The saturation field of the spin-½ Ising–Heisenberg J₁–J₂ chain

Each site n ∈ ℤ has a spin Sₙ of length ½ (ħ = 1), and

H = H₀ − h Sᶻ_total, with H₀ = Σₙ [SᶻₙSᶻₙ₊₁ + 1.5 Sₙ·Sₙ₊₂].

Bracket h_sat, the least h at which the polarized state is a ground state.

Upper bounds are rounded up, after adding a tiny safety margin.

The polarized state has ⟨H₀⟩ = 1/4 + 1.5 × 1/4 = 0.625 per site. A magnon (one spin lowered by a step) of momentum k costs h + T(k), with T(k) = −2.5 + 1.5 cos 2k.

With u = cos k, h + T = h + 3u² − 4. This is h − 1 at k = 0 and h − 1 at k = π. Over all k, the largest root in h occurs at cos k = 0. Below it a magnon lowers the energy, so h_sat ≥ h₁ = 4, where h + T = 3u².

For each spin let ν = ½ − Sᶻ and β = S⁺. Then, summing the quadratic form over sites, H = const + β†(h + T)β + V, with

V = Σₙ [νₙνₙ₊₁ + 1.5 νₙνₙ₊₂].

At h = 4, with |A|² = A†A, β†(h + T)β = Σₙ [(3/4) |S⁺ₙ + S⁺ₙ₊₂|²]. Every part is nonnegative at h₁, so h_sat = h₁ exactly.

For comparison, H is the sum of the translates of

K = (1/2) (Sᶻ₁Sᶻ₂ + Sᶻ₂Sᶻ₃) + (3/2) S₁·S₃ − h[(1/3) (Sᶻ₁ + Sᶻ₂ + Sᶻ₃)],

whose polarized state lies below all its states with 1, 2 and 3 magnons beyond h ≈ 5.25000, 2.625 and 0.000, so h_sat ≤ 5.25001. Adding to K the best terms that cancel between translates gives 4.00001.

With coupling g on Sₙ·Sₙ₊₂, the cluster S₁…S₅ confirms each h₁ as h_sat to 0.00001:

g | h₁ | reached at
−1.5 | 1 | k = 0
0.375 | 1.75 | cos k = 0
0.75 | 2.5 | cos k = 0
2.25 | 5.5 | cos k = 0
3 | 7 | cos k = 0
4.5 | 10 | cos k = 0